Magnetization steps of spins 3/2 on a polyhedron of 12 triangles and 4 quadrilaterals

All 12 sites have spin s = 3/2. H = Σ J Sᵢ·Sⱼ over 26 bonds:
J = 1 on the path 1–2–…–12, 1–4, 1–5, 1–9, 2–9, 2–11, 3–6, 3–11, 4–6, 5–7, 5–8, 6–12, 7–12, 8–10, 9–11, 10–12
Bound the lowest energy E(S) of each total spin. With M the total Sᶻ, which M are provably the ground state's in H − hM?

Bounds on E(S) are rounded outwards (lower ones down, upper ones up), and the largest ε is rounded up. Gaps, steps and percentages come from the printed numbers.

The polarized state has E(18) = 26×2.25 = 58.5. A magnon Σ uᵢS⁻ᵢ lowers this by ε if εuᵢ = Σⱼ J sⱼ(uᵢ − uⱼ). Here Σⱼ J sⱼ is 6 on {1,2,3,4,7,8,10,12} and 7.5 on {5,6,9,11}, which leads to ε(ε − 3)²(ε − 6)²(ε − 9)⁵(ε² − 15ε + 45) = 0. The largest ε is the top root of ε² − 15ε + 45, just under 10.8542. With each spin split into 2s spins 1/2, magnons are bosons whose hard cores and SᶻSᶻ repulsion (J > 0) only raise the energy, so E(18 − k) ≥ 58.5 − 10.8542k, and ε is the saturation field.

For S = 6, split H − 3M into solvable pieces and their symmetry images, whose minima add up to a lower bound. S(A) sums the spins on the sites A, and a ⊗ b → c gives the sizes of two spins and of their sum. M′ is a piece's own M:
  S₅·S₆ is least at 3/2 ⊗ 3/2 → 0: −3.75; likewise S₉·S₁₁
  0.5 S(1,2,9)² − 1.5M′ is least at spin 1/2: 0.5×0.75 − 1.5×(1/2) = −0.375 [8 images]
The pieces' fields total 2×1.5 = 3 on every site. Subtract the squares' s(s+1) terms, 45. The sum is −2×3.75 − 8×0.375 − 45 = −55.5, so at M = S, E(S) ≥ −55.5 + 3S.

A moment bound minimizes ⟨H⟩ requiring only ⟨O†O⟩ ≥ 0 for spin polynomials O of a given degree, and that S² acts as S(S+1) in the moments used. From degree 2 it also uses two facts about a sector's lowest state: ⟨[H, Sᵢ·Sⱼ×Sₖ]⟩ = 0, and ⟨[O, [H, O]]⟩ ≥ 0 for O = Σ c Sᵢ·Sⱼ. At S = 6 the sizes are 15 (<0.1 s) and 348 (0.6 s) moments. Certified bounds on E(S), with the pieces retuned for each S:
S | multiplets | magnons ≥ | pieces ≥ | degree 1 ≥ | degree 2 ≥ | trial ≤
17 | 11 | 47.645 | 47.250 | 28.385 | 47.442 | 47.646
16 | 66 | 36.791 | 36.000 | 18.698 | 37.075 | 37.390
15 | 286 | 25.937 | 25.000 | 9.711 | 27.391 | 27.789
14 | 989 | 15.083 | 14.750 | 1.426 | 18.395 | 18.854
13 | 2871 | 4.229 | 5.937 | −6.165 | 10.092 | 10.599
12 | 7216 | −6.626 | −2.100 | −13.072 | 2.485 | 3.031
11 | 16,016 | −17.480 | −10.000 | −19.321 | −4.426 | −3.846
10 | 31,812 | −28.334 | −17.500 | −24.945 | −10.652 | −10.032
9 | 57,068 | −39.188 | −22.500 | −29.991 | −16.216 | −15.541
8 | 93,016 | −50.042 | −27.500 | −34.500 | −21.158 | −20.416
7 | 138,216 | −60.897 | −32.500 | −38.501 | −25.506 | −24.805
6 | 187,396 | −71.751 | −37.500 | −41.998 | −29.260 | −28.709
5 | 231,308 | −82.605 | −40.500 | −44.974 | −32.394 | −31.456
4 | 258,192 | −93.459 | −43.500 | −47.392 | −34.938 | −34.038
3 | 256,816 | −104.313 | −46.500 | −49.205 | −36.912 | −35.975
2 | 220,286 | −115.168 | −49.500 | −50.369 | −38.285 | −37.333
1 | 149,226 | −126.022 | −49.500 | −50.841 | −39.015 | −37.999
0 | 52,844 | −136.876 | −49.500 | −50.289 | −39.085 | −38.063

Relative to the spectrum's width, about 58.5 + 38.063 = 96.563, the worst gaps to the trial energies are 102% for magnons (at S = 0), 13% for pieces (at S = 2), 20% for degree 1 (at S = 17) and 1.1% for degree 2 (at S = 0).

M = S is lowest wherever its trial energy − hS is below the lower bound − hS′ of every other spin S′. That proves these steps below saturation:
  M = 16 between h = 37.39 − 27.391 = 9.999 and 47.645 − 37.39 = 10.255
  M = 17 between h = 47.646 − 37.075 = 10.571 and 58.5 − 47.646 = 10.854
The widest of these, at 17/18 of the full M, spans 2.6% of the saturation field. The table leaves M = 0, 1, 2, 3, 4, 5, 6, 7, 8, 9, 10, 11, 12, 13, 14 and 15 undecided.